Two unequal rooms joined by one door

The hard box 0 < x < 9, 0 < y < 7 has a thin hard wall at x = 5, open for 1 < y < 4. Bound the lowest levels of the continuum −∇².

Bounds, including those on the lowest level's shift, are rounded outwards (lower ones down, upper ones up). Gaps, percentages and the shift come from the printed numbers.

Without the wall, the first levels are 130π²/3969 = 0.3233 and 277π²/3969 = 0.6888. With the door shut, the first is 74π²/1225 = 0.596205. At energy E, the mode sin qy with q = mπ/7 has κ = √(q² − E), and with unit value at the wall and zero at both ends, its slope drops there by D = κ(coth 5κ + coth 4κ).

Weinstein's method lowers the levels by relaxing ψ = 0 on the wall to the single condition ∫gψ dy = 0. Take g = 1 on (0, 0.75), 7 on (0.75, 1), 12 on (4, 4.25) and 2 on (4.25, 7), so that G = ∫g sin qy dy = [1 + 6 cos(3q/4) − 7 cos(q) + 12 cos(4q) − 10 cos(17q/4) − 2 cos(7q)]/q. At E = 0.484:

m | κ | D | G | G²/D ≤
1 | 0.5316i | −1.342 | 6.660 | −33.05
2 | 0.56717 | 1.1505 | −4.0851 | 14.51
3 | 1.153 | 2.306 | 2.710 | 3.19
4 | 1.655 | 3.310 | 3.983 | 4.80
5 | 2.1334 | 4.267 | 2.593 | 1.58
6 | 2.6014 | 5.203 | −1.599 | 0.50
7 | 3.0636 | 6.127 | 3.402 | 1.89
8 | 3.5223 | 7.045 | 1.738 | 0.43
9 | 3.979 | 7.958 | −2.052 | 0.53
10 | 4.4337 | 8.867 | −1.684 | 0.32

The later terms add at most 4.87, for a total of at most −0.43. A negative total means that the constraint removes the one level below E, so λ₁ ≥ 0.484. From above, let ψ solve −∇²ψ = Eψ in each room. Across the door it is piecewise linear, with 0 at the ends and 4 at 1.5, 6 at 2.5 and 5 at 3.5. Its transform is F = [−8 sin(q) + 6 sin(3q/2) + 3 sin(5q/2) + 9 sin(7q/2) − 10 sin(4q)]/q². At E = 0.505:

m | κ | D | F | F²D ≤
1 | 0.55098i | −1.757 | 11.039 | −214.1
2 | 0.5483 | 1.115 | 7.794 | 67.8
3 | 1.1436 | 2.287 | −2.341 | 12.6
4 | 1.6486 | 3.297 | −4.946 | 80.7
5 | 2.1285 | 4.257 | −0.953 | 3.9
6 | 2.5973 | 5.195 | 0.398 | 0.9
7 | 3.060 | 6.120 | −1.216 | 9.1
8 | 3.5194 | 7.039 | −0.750 | 4.0
9 | 3.976 | 7.952 | 1.004 | 8.1
10 | 4.4314 | 8.863 | 0.759 | 5.2

The later terms add at most 20.6, for a total of at most −1.2. This has the sign of ∫|∇ψ|² − Eψ², so λ₁ ≤ 0.505. With several functions of each kind the sums become matrices, whose negative eigenvalues count the levels. The first row below starts afresh, with a constant g on each piece of wall and a single hat function in each door, and later rows subdivide these, most finely near the wall's tips.

functions g, ψ | λ₁ | λ₂ | λ₃ | λ₄ | λ₁'s gap/shift | time
2, 1 | 0.450 to 0.525 | 0.706 to 0.736 | 1.123 to 1.158 | 1.307 to 1.340 | 75% | 0.1 s
7, 5 | 0.4915 to 0.5008 | 0.7196 to 0.7236 | 1.133 to 1.141 | 1.319 to 1.325 | 9.3% | 0.1 s
14, 11 | 0.4949 to 0.4973 | 0.7209 to 0.7220 | 1.136 to 1.138 | 1.321 to 1.324 | 2.4% | 0.2 s
29, 23 | 0.49590 to 0.49610 | 0.7213 to 0.7215 | 1.137 to 1.138 | 1.322 to 1.323 | 0.20% | 0.3 s

The shift of λ₁ from the shut room is 0.1001 to 0.1004, and the table divides by the first. That is 37% of what removing the wall would give, with 43% of it open.